Lower bounds from smaller clusters, for a trion on a neutral donor with hole mass 1 and electron mass 1

Five point charges move in continuous three-dimensional space, with H = Σ pᵢ²/2mᵢ + Σᵢ<ⱼ qᵢqⱼ/rᵢⱼ and ħ = 1. Particles 1 to 5 have charges +1, +1, −1, −1, −1 and masses ∞, 1, 1, 1, 1. E is the bottom of the spectrum. No exclusion principle is imposed, as if identical particles were bosons or all had different internal states. Labels such as 13 name groups of particles. Bound E by splitting H.

Bounds are rounded outwards (lower ones down, upper ones up). Gaps, and percentages of them, come from the printed numbers.

If H is split into pieces, E is at least the sum of their ground energies. An attraction −g/r with kinetic energy νk²/2, where the momentum k is conjugate to the separation, has the ground energy −g²/(2ν). An isolated pair has ν = 1/mᵢ + 1/mⱼ:
attracting pairs | g | ν | energy alone
13, 14, 15 | 1 | 1 | −0.5
23, 24, 25 | 1 | 2 | −0.25

Drop the repulsions (12, 34, 35, 45) and divide each particle's kinetic energy equally among its attractions. Rounded down, the pairs get ν₁₃ = ν₁₄ = ν₁₅ = 0.5; ν₂₃ = ν₂₄ = ν₂₅ = 5/6, so E ≥ −½[3 × 1/0.5 + 3 × 1/(5/6)] = −4.8000. Better, particle 2 gives 1/3 to 23, 1/3 to 24 and 1/3 to 25; 3 gives 0.67 to 13 and 0.33 to 23; 4 gives 0.67 to 14 and 0.33 to 24; 5 gives 0.67 to 15 and 0.33 to 25. Then ν₁₃ = ν₁₄ = ν₁₅ = 0.67; ν₂₃ = ν₂₄ = ν₂₅ = 0.6633, and E ≥ −½[3 × 1/0.67 + 3 × 1/0.6633] ≥ −4.5003.

Any combination Σcₙpₙ with cⱼ − cᵢ = 1 (and c₁ = 0) is conjugate to the separation of i and j. A semidefinite program picks
k₁₃ = 0.192p₂ + p₃ + 0.045p₄ + 0.045p₅, ν₁₃ = 0.769
k₁₄ = 0.192p₂ + 0.045p₃ + p₄ + 0.045p₅, ν₁₄ = 0.769
k₁₅ = 0.192p₂ + 0.045p₃ + 0.045p₄ + p₅, ν₁₅ = 0.769
k₂₃ = −0.545p₂ + 0.455p₃ − 0.083p₄ − 0.083p₅, ν₂₃ = 1.025
k₂₄ = −0.545p₂ − 0.083p₃ + 0.455p₄ − 0.083p₅, ν₂₄ = 1.025
k₂₅ = −0.545p₂ − 0.083p₃ − 0.083p₄ + 0.455p₅, ν₂₅ = 1.025
To three decimals, Σνk² is 0.998p₂² + 0.998p₃² + 0.998p₄² + 0.998p₅² − 0.001p₂·p₃ − 0.001p₂·p₄ − 0.001p₂·p₅ + 0.001p₃·p₄ + 0.001p₃·p₅ + 0.001p₄·p₅, and twice the kinetic energy is p₂² + p₃² + p₄² + p₅². Unrounded, the latter minus the former is positive semidefinite. So E ≥ −½[3 × 1/0.769 + 3 × 1/1.025] ≥ −3.4140.

A triple can also keep part of a repulsion. Each takes a positive part of the kinetic form, which fixes its three ν (rounded here, with their shares of the isolated values; the rest of each is spent in triples that lack that pair). Its energy is at least inf (hφ)/φ for its Hamiltonian h and any φ > 0 (Barta). Here log φ is a polynomial of 255 terms in compactified distances, and Bernstein expansions verify the infimum. With optimized shares:
134 (and likewise 135, 145): potential −0.38/r₁₃ − 0.38/r₁₄ + 0.49/r₃₄, with ν₁₃ = 0.3300 (33%), ν₁₄ = 0.3300 (33%), ν₃₄ = 0.5462 (27%). Its pair 13 alone would have −0.2188, and the triple is above −0.21913.
234 (and likewise 235, 245): potential −0.35/r₂₃ − 0.35/r₂₄ + 0.51/r₃₄, with ν₂₃ = 0.4781 (24%), ν₂₄ = 0.4781 (24%), ν₃₄ < 0.0001. Its pair 23 alone would have −0.1281, and the triple is above −0.12829.
123 (and likewise 124, 125): potential −0.24/r₁₃ − 0.3/r₂₃ + (1/3)/r₁₂, with ν₁₃ = 0.2698 (27%), ν₂₃ = 0.4216 (21%), ν₁₂ = 0.0179 (1.8%). Its pair 23 alone would have −0.1067, and the triple is above −0.10808.
So E ≥ −3 × 0.21913 − 3 × 0.12829 − 3 × 0.10808 ≥ −1.3665.

From above, 300 correlated Gaussians give E ≤ −0.8425, in ball arithmetic. Relative to that energy:
pieces | E ≥ | gap | seconds
pairs, equal shares | −4.8000 | 470% | –
pairs, tuned shares | −4.5003 | 434% | –
pairs, mixed momenta | −3.4140 | 305% | 0.04
triples | −1.3665 | 62% | 62
Thus −1.3665 ≤ E ≤ −0.8425, from the row for triples. Triples close 80% of the gap that pairs leave.

The rest is uncertified. The triples' own trial energies add up to −1.3610, so up to about 1.0% of their gap comes from bounding them, and the rest from the splitting. With the repulsions dropped, the best triples would give about −3.28. In the Gaussian state the repulsion is 0.360 (12) and 0.873 (34, 35, 45), or 48% of the pairs' gap of 2.5715. Each triple's mean in that state exceeds its bound. The last column is the loss, relative to |E|, of the best splitting without that triple and its copies.
triple | mean | excess, over all copies | loss without it
134 (×3) | −0.16276 | 0.16911 | 65%
234 (×3) | −0.05075 | 0.23262 | 52%
123 (×3) | −0.06735 | 0.12219 | 30%

The relaxations' optimal ⟨1/r⟩, beside the Gaussian state's:
pairs | coupling | pairs' optimum | triples' optimum | Gaussians
12 | +1 | dropped | 0.10 | 0.360
13, 14, 15 | −1 | 1.30 | 0.58 | 0.586
23, 24, 25 | −1 | 0.976 | 0.36 | 0.386
34, 35, 45 | +1 | dropped | under 0.003 | 0.291